Density-matrix bounds for H₂NN and HNO at infinite separation

A is triplet isodiazene (H₂NN). The model geometry, chosen for the triplet, is Cs, with these bond lengths in Å: N1–N2 1.33; N1–H1, N1–H2 1.02. Angles: H1–N1–H2 111°, H1–N1–N2 114°. H_A is its Coulomb Hamiltonian in the natural orbitals of a ³A″ CASSCF(4,4)/cc-pVDZ solution (Cs labels), with 6 inner orbitals (5 a′, 1 a″) kept full. It is counted from the determinant with occupations |2110⟩, at −109.9868 hartree.
1 (a′): σ(N1–N2); N1 2p 44%, N2 2p 44%
2 (a′): π*(N1–N2); N2 2p 86%, N1 2p 11%
3 (a″): N2 2p
4 (a′): σ*(N1–N2); N2 2p 39%, N1 2p 32%

B is triplet nitroxyl (HNO). The model geometry, chosen for the triplet, is Cs, with these bond lengths in Å: N–O 1.21; N–H 1.03. Angle: H–N–O 120°. H_B is its Coulomb Hamiltonian in the natural orbitals of a ³A″ CASSCF(4,4)/cc-pVDZ solution (Cs labels), with 6 inner orbitals (5 a′, 1 a″) kept full. It is counted from the determinant with occupations |2110⟩, at −129.7874 hartree.
5 (a′): σ(N–O); O 2p 55%, N 2p 38%
6 (a′): in-plane π*(N–O); O 2p 68%, N 2p 20%
7 (a″): π*(N–O); N 2p 75%, O 2p 24%
8 (a′): σ*(N–O); N 2p 35%, O 2p 30%, N 2s 17%

E is the lowest energy, in millihartree (mEh), of H = H_A + H_B with 8 electrons, in any spin and shared in any way between these fixed orbitals. This finite model is defined by its integrals in double precision, and its lower bounds say nothing about the continuum. Does a lower bound for the whole equal the sum of those for the parts?

Energy bounds are rounded outwards (lower ones down, upper ones up). The gaps and percentages that follow come from the printed numbers, and are rounded up where marked ≤.

⟨H⟩ is linear in the one- and two-electron density matrices (the moments), so its minimum under conditions that every state obeys is a lower bound, here certified in interval arithmetic. The minimizing moments are called the optimum. With annihilators a, occupations n = a†a and their total N, ⟨Y†Y⟩ ≥ 0 for any linear combination Y of monomials aa (D), a†a† (Q) or a†a (G). For aaa (T1) or a†aa (T2), the three-electron terms cancel in ⟨Y†Y + YY†⟩ ≥ 0. T2′ is ⟨Y†Y + CC†⟩ ≥ 0, where C is of type a†aa and Y adds single annihilators to it.

With 4 electrons, A's lowest triplet has the leading weights |2110⟩ 0.988, |0112⟩ 0.0087, |1111⟩ 0.0028. With 4 electrons, B's lowest triplet has the leading weights |2110⟩ 0.9918, |0112⟩ 0.0075, |0211⟩ 0.0004, |1111⟩ 0.0003. H conserves N_A, the number of electrons on A, so each part can be bounded alone at each charge, by DQG from below and full CI from above.
N_A | charges | spins of the trial states | E_A in | E_B in | sum in
2 | H₂NN²⁺ + HNO²⁻ | 0, 0 | [1374.0, 1374.1] | [760.1, 760.2] | [2134.1, 2134.3]
3 | H₂NN⁺ + HNO⁻ | 1/2, 1/2 | [381.9, 382.9] | [98.9, 99.8] | [480.8, 482.7]
4 | H₂NN + HNO | 1, 1 | [−23.052, −21.729] | [−21.371, −20.377] | [−44.423, −42.106]
5 | H₂NN⁻ + HNO⁺ | 1/2, 1/2 | [169.8, 171.0] | [389.1, 389.9] | [558.9, 560.9]
6 | H₂NN²⁻ + HNO²⁺ | 0, 0 | [917.3, 917.4] | [1347.6, 1347.7] | [2264.9, 2265.1]
By the same method, the other splits lie above 6180. So −44.423 ≤ E ≤ −42.106, and this model's lowest split is H₂NN + HNO. T1 and T2′ on each part raise the lower bound to −42.108. The trial energy of H₂NN⁺ + HNO⁻ is 524.806 mEh higher. This transfer energy is not the real species', since the orbitals were optimized for H₂NN + HNO, and favour those charges. The correlation energy, −E, is thus 42.106 mEh.

Now bound all 8 orbitals together, with spin-averaged moments and only ⟨X(N − 8)⟩ = 0 for X = 1 or a†a. The integer cuts are ⟨(N_A − j)(N_A − j − 1)⟩ ≥ 0 for whole j, which hold since no integer lies between j and j + 1. Gaps are to the numerically exact trial energy, −42.106. The last four columns are rounded, uncertified moments of each optimum.
conditions | E ≥ | gap over correlation energy | seconds | ⟨N_A⟩ | its variance | ⟨H_A⟩ | ⟨H_B⟩
DQ | −4796 | 11290% | 0.04 | 4.000 | −12.000 | −2433.7 | −2362.2
DQ, and variance ≥ 0 | −347 | 724% | 0.07 | 4.000 | 0.000 | −225.0 | −121.4
DQG | −44.57 | 5.9% | 0.2 | 3.999 | 0.000 | −23.0 | −21.5
DQG+T1 | −42.416 | 0.74% | 0.3 | 4.000 | 0.000 | −21.9 | −20.5
DQG, plus T1 and T2′ on each part | −42.107 | ≤ 0.0024% | 0.3 | 4.000 | 0.000 | −21.7 | −20.4
DQG+T1+T2′ | −42.107 | ≤ 0.0024% | 1.5 | 4.000 | 0.000 | −21.7 | −20.4
DQG and integer cuts | −44.56 | 5.8% | 0.2 | 4.000 | 0.000 | −23.1 | −21.4
DQG+T1+T2′ and integer cuts | −42.107 | ≤ 0.0024% | 1.4 | 4.000 | 0.000 | −21.7 | −20.4

DQ allows a negative variance, which G forbids with Y = N_A − 4.000. Variance ≥ 0 alone brings 94% of G's gain. DQG on the whole is 0.147 mEh (0.35% of the correlation energy) below DQG on the parts. Its occupations are 1.98, 1.00, 1.00, 0.02, 1.98, 1.00, 1.00, 0.02, against 1.98, 1.00, 1.00, 0.02, 1.98, 1.00, 1.00, 0.02 in Ψ, the product of the two trial states, each averaged over its spin. The line through A's lower bounds at 3 and 4 electrons passes under those at every other charge, shown or not, so H_A ≥ 381.9 − 404.952(N_A − 3). At ⟨N_A⟩ − 3 = 0.9991 that asks for −22.7, and the optimum's −23.0 breaks it.

The DQG optimum violates T1 across the two parts, for example on orbitals 3 [A: N2 2p] and 5 [B: σ(N–O)]. For Y = a₅↑a₃↓a₃↑ (braces are anticommutators), {Y†, Y} = n₃↑n₃↓n₅↑ + (1−n₃↑)(1−n₃↓)(1−n₅↑) = 1 − n₃↑ − n₃↓ − n₅↑ + n₃↑n₃↓ + n₃↑n₅↑ + n₃↓n₅↑ has the rounded mean 0.000 in Ψ, but −0.003 in that optimum. Adding this inequality gives E ≥ −44.55, closing 0.8% of the gap. Some tries that closed less are left out.